Ground-state positivity for seven Pauli strings on four qubits

Each site has a spin ½ with Pauli matrices X, Y, Z, and a string is a product of these. Without a trial state, bound ⟨O⟩ from below in every ground state, for
  (a) H = Y₁X₂ + Z₁Z₂ + Y₁X₃ − Z₁Z₄ + Z₂X₄ + Z₂Y₄ + Z₁X₂Z₃
    O = −Z₂Y₄
  (b) H = −Y₁X₂ − 2Z₁Z₂ + 2Y₁X₃ − Z₁Z₄ − Z₂X₄ − 2Z₂Y₄ + 2Z₁X₂Z₃
    O = −Z₁X₂Z₃
  (c) H = 3Y₁X₂ + 2Z₁Z₂ + 4Y₁X₃ + 2Z₁Z₄ + Z₂X₄ + 3Z₂Y₄ − 2Z₁X₂Z₃
    O = Z₁X₂Z₃
  (d) H = −2Y₁X₂ + 3Z₁Z₂ − 2Y₁X₃ + 2Z₁Z₄ + 2Z₂X₄ − 4Z₂Y₄ + 2Z₁X₂Z₃
    O = −Z₁X₂Z₃

Lower bounds are rounded down. Percentages come from the rounded numbers as printed.

(a) No operator A can lower a ground state's energy E₀, so ⟨A†[H, A]⟩ = ⟨A†(H − E₀)A⟩ ≥ 0. Write Re for the Hermitian part. Squares have nonnegative means in any state. A commutator with H has mean 0 in any eigenstate. Take
  A₁ = 3Z₄ − iZ₂X₄ + iZ₂Y₄
    [H, A₁] = −2Y₁Y₂X₄ + 2Y₁Y₂Y₄ − 2Z₁Z₂Y₄ − 2Z₁Z₂X₄ − 6iZ₂Y₄ − 4Z₄ + 6iZ₂X₄ − 2Z₁Y₂Z₃X₄ + 2Z₁Y₂Z₃Y₄
    Re(A₁†[H, A₁]) = −24 − 4Y₁X₂ + 4Z₁Z₄ − 22Z₂X₄ − 22Z₂Y₄ − 4Z₁X₂Z₃
  A₂ = 5 + 2Z₂Y₄ + 2Y₁X₂ − 2Z₁Z₄ + 2Z₂X₄ + 2Z₁X₂Z₃
    A₂² = 45 + 20Z₂Y₄ + 20Y₁X₂ − 20Z₁Z₄ + 20Z₂X₄ + 20Z₁X₂Z₃ − 8X₂Z₃Z₄
  i[H, Z₄]/2 = Z₂Y₄ − Z₂X₄, whose mean is 0
Let W = 5Re(A₁†[H, A₁]) + A₂² − 90(i[H, Z₄]/2), and compare it with O term by term:
operator | coefficient in W | in 180·O
Z₂Y₄ | 5·(−22) + 20 − 90 = −180 | −180
Y₁X₂ | 5·(−4) + 20 = 0 | 0
Z₁Z₄ | 5·4 − 20 = 0 | 0
Z₂X₄ | 5·(−22) + 20 − 90·(−1) = 0 | 0
Z₁X₂Z₃ | 5·(−4) + 20 = 0 | 0
X₂Z₃Z₄ | −8 | 0
1 | 5·(−24) + 45 = −75 | 0
So 180·O = W + 75 + 8X₂Z₃Z₄. As ⟨W⟩ ≥ 0 and no string's mean exceeds 1 in size, ⟨O⟩ ≥ (75 − 8)/180 = 67/180 ≥ 0.3722.

Numerically (uncertified) the least mean is 0.462, of which the bound proves 81%.

(b) Take
  A₁ = Y₂ − 3iZ₁Z₂Z₃
    [H, A₁] = −2iY₁Z₂ + 4iZ₁X₂ + 2iX₂X₄ + 4iX₂Y₄ + 4iZ₁Z₂Z₃ − 12Y₂
    Re(A₁†[H, A₁]) = −24 + 2Y₁X₂ + 4Z₁Z₂ + 2Z₂X₄ + 4Z₂Y₄ − 40Z₁X₂Z₃
  A₂ = 2 − Y₁X₂ − Z₂X₄ − 2Z₂Y₄
    A₂² = 10 − 4Y₁X₂ − 4Z₂X₄ − 8Z₂Y₄
Let W = 2Re(A₁†[H, A₁]) + A₂²:
operator | in W | in 80·O
Z₁X₂Z₃ | 2·(−40) = −80 | −80
Y₁X₂ | 2·2 − 4 = 0 | 0
Z₁Z₂ | 2·4 = 8 | 0
Z₂X₄ | 2·2 − 4 = 0 | 0
Z₂Y₄ | 2·4 − 8 = 0 | 0
1 | 2·(−24) + 10 = −38 | 0
So 80·O = W + 38 − 8Z₁Z₂. Thus ⟨O⟩ ≥ (38 − 8)/80 = 3/8 = 0.375.

Numerically the least mean is 0.530, of which the bound proves 71%.

(c) Take
  A₁ = Y₂ + 3iZ₁Z₂Z₃
    [H, A₁] = 6iY₁Z₂ − 4iZ₁X₂ − 2iX₂X₄ − 6iX₂Y₄ − 4iZ₁Z₂Z₃ − 12Y₂
    Re(A₁†[H, A₁]) = −24 − 6Y₁X₂ − 4Z₁Z₂ − 2Z₂X₄ − 6Z₂Y₄ + 40Z₁X₂Z₃
  A₂ = 2 − 5Z₁X₂Z₃ + 3iX₁Z₃ + iZ₁Y₂Z₃X₄ + 3iZ₁Y₂Z₃Y₄
    A₂†A₂ = 48 − 20Z₁X₂Z₃ + 30Y₁X₂ + 10Z₂X₄ + 30Z₂Y₄
Let W = 5Re(A₁†[H, A₁]) + A₂†A₂:
operator | in W | in 180·O
Z₁X₂Z₃ | 5·40 − 20 = 180 | 180
Y₁X₂ | 5·(−6) + 30 = 0 | 0
Z₁Z₂ | 5·(−4) = −20 | 0
Z₂X₄ | 5·(−2) + 10 = 0 | 0
Z₂Y₄ | 5·(−6) + 30 = 0 | 0
1 | 5·(−24) + 48 = −72 | 0
So 180·O = W + 72 + 20Z₁Z₂. Thus ⟨O⟩ ≥ (72 − 20)/180 = 13/45 ≥ 0.2888.

Numerically the least mean is 0.403, of which the bound proves 72%.

(d) Take
  A₁ = 9Z₁Z₂Z₃ + Y₁Z₂ + X₂X₄ − 2X₂Y₄
    [H, A₁] = −12iY₂ − 6iX₁ + 6iZ₁Y₂X₄ − 12iZ₁Y₂Y₄ − 4iX₁Z₂Z₄ + 4iZ₁X₂Y₄ + 8iZ₁X₂X₄
    Re(A₁†[H, A₁]) = −12Y₁X₂ − 108Z₁X₂Z₃ − 36Z₁Z₂ + 54Y₁Z₂Z₃ + 54X₂Z₃X₄ − 108X₂Z₃Y₄ − 24Z₁Z₄ + 36Y₁Z₃Z₄ − 36Y₂Z₃Y₄ − 72Y₂Z₃X₄ + 12Z₂X₄ − 24Z₂Y₄
  A₂ = 7X₃ − 2iZ₁X₂Y₃
    [H, A₂] = −8X₁Y₃ + 12Y₂Y₃ + 8Z₁Y₂Y₃X₄ − 16Z₁Y₂Y₃Y₄ + 28iZ₁X₂Y₃ − 8X₃
    Re(A₂†[H, A₂]) = −112 + 16Y₁X₂ − 24Z₁Z₂ − 16Z₂X₄ + 32Z₂Y₄ − 212Z₁X₂Z₃
  i[H, X₁Z₃]/2 = −2Z₁X₂Z₃ − 3Y₁Z₂Z₃ − 2Y₁Z₃Z₄ − 2Y₁X₂, whose mean is 0
  i[H, Z₁Y₂Z₃X₄]/2 = 3X₂Z₃X₄ − 2Y₂Z₃Y₄ + 2Z₁X₂Z₃ − 2Z₂X₄, whose mean is 0
  i[H, Z₁Y₂Z₃Y₄]/2 = 3X₂Z₃Y₄ + 2Y₂Z₃X₄ − 4Z₁X₂Z₃ − 2Z₂Y₄, whose mean is 0
Let W = Re(A₁†[H, A₁]) + 3Re(A₂†[H, A₂]) + 18(i[H, X₁Z₃]/2) − 18(i[H, Z₁Y₂Z₃X₄]/2) + 36(i[H, Z₁Y₂Z₃Y₄]/2):
operator | in W | in 960·O
Z₁X₂Z₃ | −108 + 3·(−212) + 18·(−2) − 18·2 + 36·(−4) = −960 | −960
Y₁X₂ | −12 + 3·16 + 18·(−2) = 0 | 0
Z₁Z₂ | −36 + 3·(−24) = −108 | 0
Y₁Z₂Z₃ | 54 + 18·(−3) = 0 | 0
X₂Z₃X₄ | 54 − 18·3 = 0 | 0
X₂Z₃Y₄ | −108 + 36·3 = 0 | 0
Z₁Z₄ | −24 | 0
Y₁Z₃Z₄ | 36 + 18·(−2) = 0 | 0
Y₂Z₃Y₄ | −36 − 18·(−2) = 0 | 0
Y₂Z₃X₄ | −72 + 36·2 = 0 | 0
Z₂X₄ | 12 + 3·(−16) − 18·(−2) = 0 | 0
Z₂Y₄ | −24 + 3·32 + 36·(−2) = 0 | 0
1 | 3·(−112) = −336 | 0
So 960·O = W + 336 + 108Z₁Z₂ + 24Z₁Z₄. Thus ⟨O⟩ ≥ (336 − 108 − 24)/960 = 0.2125.

Numerically the least mean is 0.308, of which the bound proves 69%.